A ground-state bootstrap for the XXZ chain with three-spin hopping

Each site n ∈ ℤ has a spin ½, with Pauli matrices Xₙ, Yₙ, Zₙ, and

H = Σₙ [XₙXₙ₊₁ + YₙYₙ₊₁ + XₙZₙ₊₁Xₙ₊₂ + YₙZₙ₊₁Yₙ₊₂ − 1.5 ZₙZₙ₊₁].

Without a trial state, bound ⟨YₙZₙ₊₁Yₙ₊₂⟩ and the energy per site, e, in every translation-invariant ground state.

Bounds are rounded outwards (lower ones down, upper ones up). Widths and percentages come from the printed bounds.

A ground state is stationary and no local operator A can lower its energy, so ⟨[H, A]⟩ = 0 and ⟨A†[H, A]⟩ ≥ 0. Here

[H, Xₙ] = 2i(−Yₙ₋₁Zₙ − 1.5Zₙ₋₁Yₙ − 1.5YₙZₙ₊₁ − ZₙYₙ₊₁ − Yₙ₋₂Zₙ₋₁Zₙ + Xₙ₋₁YₙXₙ₊₁ + Yₙ₋₁YₙYₙ₊₁ − ZₙZₙ₊₁Yₙ₊₂),
[H, Yₙ] = 2i(Xₙ₋₁Zₙ + 1.5Zₙ₋₁Xₙ + 1.5XₙZₙ₊₁ + ZₙXₙ₊₁ + Xₙ₋₂Zₙ₋₁Zₙ − Xₙ₋₁XₙXₙ₊₁ − Yₙ₋₁XₙYₙ₊₁ + ZₙZₙ₊₁Xₙ₊₂),
[H, Zₙ] = 2i(−Xₙ₋₁Yₙ + Yₙ₋₁Xₙ + XₙYₙ₊₁ − YₙXₙ₊₁ − Xₙ₋₂Zₙ₋₁Yₙ + Yₙ₋₂Zₙ₋₁Xₙ + XₙZₙ₊₁Yₙ₊₂ − YₙZₙ₊₁Xₙ₊₂).

A semidefinite program over locally translation-invariant density matrices on four spins gives only ⟨YₙZₙ₊₁Yₙ₊₂⟩ ≤ 1. Each line adds one equation, or the real part of one inequality, rescaled and with its strings translated to the origin. It was picked for its gain and brevity, from up to 12 violated ones tried at that step. Its value at the previous optimum and the program's new bound follow.
- A = 2X₁ + iY₁Z₂: ⟨6X₁X₂ + 10Y₁Y₂ − 15Z₁Z₂ + 6Z₁Z₃ + 7X₁Z₂X₃ + 13Y₁Z₂Y₃⟩ ≤ −6 (was 13.00), and now ⟨YₙZₙ₊₁Yₙ₊₂⟩ ≤ 0.537.
- A = X₁ − X₂: ⟨Y₁Y₂ − 4Z₁Z₂ + 2X₁Z₂X₃ − 2Y₁Y₂Z₃ + 6Y₁Z₂Y₃ − 2Z₁Y₂Y₃⟩ ≤ 0 (was 2.23), and now ⟨YₙZₙ₊₁Yₙ₊₂⟩ ≤ 0.479.
- A = 2X₁ − 2X₂ + iY₁Z₂: ⟨6Y₁Y₂ − 19Z₁Z₂ − 4Y₁Y₃ + 6Z₁Z₃ + 11X₁Z₂X₃ − 8Y₁Y₂Z₃ + 25Y₁Z₂Y₃ − 4Z₁X₂X₃ − 8Z₁Y₂Y₃ − 4Y₁Z₃Y₄⟩ ≤ −2 (was −0.77), and now ⟨YₙZₙ₊₁Yₙ₊₂⟩ ≤ 0.469.
- A = X₁Y₂: ⟨2X₁X₂ − 2Y₁Y₂ − 3X₁X₂Z₃ − 2X₁Z₂X₃ + 2Y₁Z₂Y₃ + 3Z₁Y₂Y₃ − 2X₁Z₂Z₃X₄ + 2Y₁Z₂Z₃Y₄⟩ = 0 (was 0.99), and now ⟨YₙZₙ₊₁Yₙ₊₂⟩ ≤ 0.447.

Starting afresh from e ≤ 2.429:
- A = Z₂ + iX₁Y₂: ⟨4X₁X₂ + 4Y₁Y₂ − 5Z₁Z₂ + 2X₁X₃ + 4X₁Z₂X₃ + 2Y₁Y₂Z₃ + 4Y₁Z₂Y₃ + 2X₁Z₃X₄⟩ ≤ −2 (was 10.65), and now e ≤ 0.369.
- A = 2Y₂ − iZ₁X₂: ⟨10X₁X₂ + 6Y₁Y₂ − 15Z₁Z₂ + 6Z₁Z₃ + 13X₁Z₂X₃ + 7Y₁Z₂Y₃⟩ ≤ −6 (was 4.81), and now e ≤ 0.001.
- A = 2X₁X₂ − Y₁Y₂: ⟨2X₁X₂ + 8Y₁Y₂ − 15Z₁Z₂ − 12Z₁Z₃ + 10X₁Z₂X₃ + 10Y₁Z₂Y₃⟩ ≤ 0 (was 12.00), and now e ≤ −0.148.
The short conditions tried left ⟨YₙZₙ₊₁Yₙ₊₂⟩ ≥ −1 almost or wholly unchanged.

The state may be averaged over complex conjugation and over the Pauli strings that commute with H, which settles many equations. With the remaining ones that fit the window (for single strings A within it), and the inequalities of all A on k adjacent spins, the bounds are as follows. Widths are those of e, relative to the estimate |e| ≈ 1.71044 from the trial state below.

spins | k | equations | ⟨YₙZₙ₊₁Yₙ₊₂⟩ | e | width / |e| | time
3 | 1 | 0 | −1 to 0.865 | −2.314 to 0.469 | 163% | 0.05 s
4 | 2 | 2 | −1 to 0.347 | −2.006 to −0.522 | 87% | 0.1 s
5 | 3 | 10 | −0.853 to 0.125 | −1.901 to −0.940 | 56% | 0.7 s
6 | 3 | 44 | −0.772 to 0.101 | −1.834 to −0.955 | 51% | 7 s

A matrix-product state of bond dimension 32 has ⟨YₙZₙ₊₁Yₙ₊₂⟩ = −0.2681 and proves e ≤ −1.71044. On six spins:

conditions | ⟨YₙZₙ₊₁Yₙ₊₂⟩
equations only | −0.773 to 0.835
equations, k = 1 | −0.773 to 0.492
equations, k = 2 | −0.773 to 0.212
equations, k = 3 | −0.772 to 0.101
e ≤ −1.71044 only | −0.794 to −0.066
equations, k = 3, e ≤ −1.71044 | −0.675 to −0.133

On six spins positivity alone gives e ≥ −1.834, and commutators add nothing to these digits. Without a trial state, the best bounds are −0.772 ≤ ⟨YₙZₙ₊₁Yₙ₊₂⟩ ≤ 0.101 and −1.834 ≤ e ≤ −0.955. They come from the first table's row for six spins. The programs' certificates are not printed.